Seven strictly correlated electrons in a dome-shaped dot

In the continuous plane, seven electrons have a density ρ ∝ (1 − r²/4)³ for r < 2. Pairs at distance d repel with w = 1/d. V is the least mean repulsion of any plan, a joint distribution of the 7 positions with density ρ.

Bounds on V and on integrals are rounded outwards (lower ones down, upper ones up), and percentages come from the printed numbers unless stated otherwise. The tangent's constant term is rounded down.

For a closed-form bound, project each position stereographically to a unit vector X in three dimensions, with r = 0.71 on the equator. Then 1/d = cc′/|X − X′| for c² = 1.42/(0.5041 + r²). By its tangent in |X − X′|² near 1.55², 1/|X − X′| is at least 0.6991 + 0.2685 X·X′. The pair sums are squares of Σc and ΣcX less self-terms, and a mean square is at least the squared mean. With ∫ρc ≥ 7.966, ∫ρc² ≤ 9.567 and |∫ρcX| ≥ 0.58, this gives V ≥ ½[0.6991(7.966² − 9.567) + 0.2685(0.58² − 9.567)] ≥ 17.5.

Upper bounds. The mean number N(r) within r is 1, 2, … at r = 0.389, 0.568, 0.723, 0.874, 1.04, 1.24. Cut ρ into 1400 thin annuli of equal weight, deal them into 200 equally likely configurations, optimize each one's angles and rotate it at random. Placing electrons at N(r) = t, 1 + t, 2 + t, … for 0 < t < 1 gives V ≤ 18.8544, the zigzag t, 2 − t, 2 + t, 4 − t, 4 + t, … gives 18.7537, and annealing the deal gives 18.7261 (3 s).

Lower bounds. Suppose w ≥ g = u(r) + u(r′) + Σ_{l≤L} K_l(r, r′) cos lθ at all radii and mutual angles θ, where each kernel K_l is positive semidefinite. Summed over all pairs and self-pairs, its term is a sum of squared multipole moments, which average at least those of ρ (zero for l > 0). So V ≥ 6∫ρu + ½∬ρρK₀ − ½Σ∫ρK_l(r, r). A semidefinite program finds g in 18 radial splines, and interval arithmetic checks it everywhere, lowering it slightly where needed. Gaps to the best plan are relative to its repulsion:
L | unknowns | V ≥ | gap | time | g at r = r′ = 0.8
0 | 171 | 14.2957 | 24% | 3 s | 0.625
1 | 342 | 17.6175 | 5.9% | 4 s | 0.875 + 0.340 cos θ
2 | 513 | 18.5063 | 1.2% | 7 s | 1.009 + 0.521 cos θ + 0.136 cos 2θ
3 | 684 | 18.6944 | 0.17% | 8 s | 1.084 + 0.630 cos θ + 0.216 cos 2θ + 0.052 cos 3θ
4 | 855 | 18.7050 | 0.11% | 9 s | 1.107 + 0.665 cos θ + 0.242 cos 2θ + 0.071 cos 3θ + 0.011 cos 4θ
6 | 1197 | 18.7062 | 0.11% | 14 s | 1.105 + 0.663 cos θ + 0.241 cos 2θ + 0.069 cos 3θ + 0.009 cos 4θ
Terms of g under 0.0005 in size are left out.

So 18.7062 ≤ V ≤ 18.7261. What follows is uncertified. In the best plan, multipole fluctuations account for 3% of the unrounded gap (l = 0), 23% (l = 1), 8% (l = 2), 2% (l = 3), 10% (l = 4) and 3% (l = 5). The rest is any other l, w − g on the plan's pairs, and discretization.

The bound's derivative approximates the Kantorovich potential v = δV/δρ; a trap −v would balance the repulsion. The last three columns are averages over the best plan, for an electron at r and for the count within r:
r | N(r) | ρ | v − v(1.5) | r² × outward force | distance to nearest neighbour | count's variance
0.17 | 0.20 | 2.2 | 4.20 | 0.04 | 0.72 | 0.16
0.3 | 0.61 | 2.1 | 3.98 | 0.20 | 0.75 | 0.24
0.44 | 1.26 | 1.9 | 3.61 | 0.60 | 0.71 | 0.19
0.55 | 1.89 | 1.8 | 3.24 | 1.12 | 0.73 | 0.37
0.65 | 2.52 | 1.6 | 2.86 | 1.66 | 0.73 | 0.36
0.75 | 3.18 | 1.4 | 2.46 | 2.28 | 0.75 | 0.15
0.85 | 3.84 | 1.2 | 2.06 | 2.87 | 0.82 | 0.34
0.95 | 4.48 | 1.0 | 1.67 | 3.35 | 0.83 | 0.49
1.1 | 5.34 | 0.76 | 1.14 | 4.01 | 0.90 | 0.50
1.2 | 5.83 | 0.58 | 0.815 | 4.44 | 0.90 | 0.14
1.4 | 6.53 | 0.30 | 0.247 | 5.14 | 1.0 | 0.25
1.5 | 6.74 | 0.19 | 0 | 5.37 | 1.1 | 0.19

How closely the rounded series for g follow w at r = r′ = 0.8:
θ | w | L = 1 | L = 2 | L = 4 | L = 6
15° | 4.788 | 1.203 | 1.630 | 2.015 | 2.007
30° | 2.415 | 1.169 | 1.528 | 1.798 | 1.795
45° | 1.633 | 1.115 | 1.377 | 1.516 | 1.516
60° | 1.250 | 1.045 | 1.202 | 1.242 | 1.243
75° | 1.027 | 0.963 | 1.026 | 1.025 | 1.024
90° | 0.884 | 0.875 | 0.873 | 0.876 | 0.873
105° | 0.788 | 0.787 | 0.756 | 0.781 | 0.778
120° | 0.722 | 0.705 | 0.681 | 0.719 | 0.718
150° | 0.647 | 0.581 | 0.626 | 0.647 | 0.647
180° | 0.625 | 0.535 | 0.624 | 0.624 | 0.623

Each program's dual is a relaxed pair distribution. In any plan 7 + 2⟨Σ_{i<j} cos lθ⟩ is a mean square, but these distributions need to keep it nonnegative only for l ≤ L:
l | L = 1 | L = 2 | L = 4 | L = 6 | plan
1 | 0.4 | 0.2 | 0.1 | 0.1 | 0.1
2 | −29 | 1.6 | 1.9 | 1.9 | 2.3
3 | 26 | −19 | 0.8 | 0.8 | 0.3
4 | 30 | 30 | 0.9 | 1.2 | 3
5 | −15 | 6 | 16 | 17 | 17
6 | −3 | 18 | 6 | 9 | 8

Some of the plan's configurations, as radii and angles from the outermost, with their repulsion before rounding:
1.6 at 0°, 0.94 at 179°, 0.87 at 248°, 0.85 at 111°, 0.63 at 316°, 0.63 at 42°, 0.12 at 182°: repulsion 18.8
1.5 at 0°, 1.0 at 160°, 0.97 at 233°, 0.79 at 93°, 0.68 at 299°, 0.50 at 23°, 0.21 at 187°: repulsion 18.8
1.3 at 0°, 1.2 at 179°, 0.92 at 250°, 0.90 at 109°, 0.54 at 313°, 0.53 at 45°, 0.27 at 181°: repulsion 18.8
1.4 at 0°, 1.1 at 145°, 1.1 at 224°, 0.74 at 81°, 0.70 at 287°, 0.41 at 7°, 0.32 at 180°: repulsion 18.6
1.3 at 0°, 1.2 at 161°, 1.1 at 242°, 0.78 at 98°, 0.58 at 300°, 0.43 at 32°, 0.37 at 190°: repulsion 18.6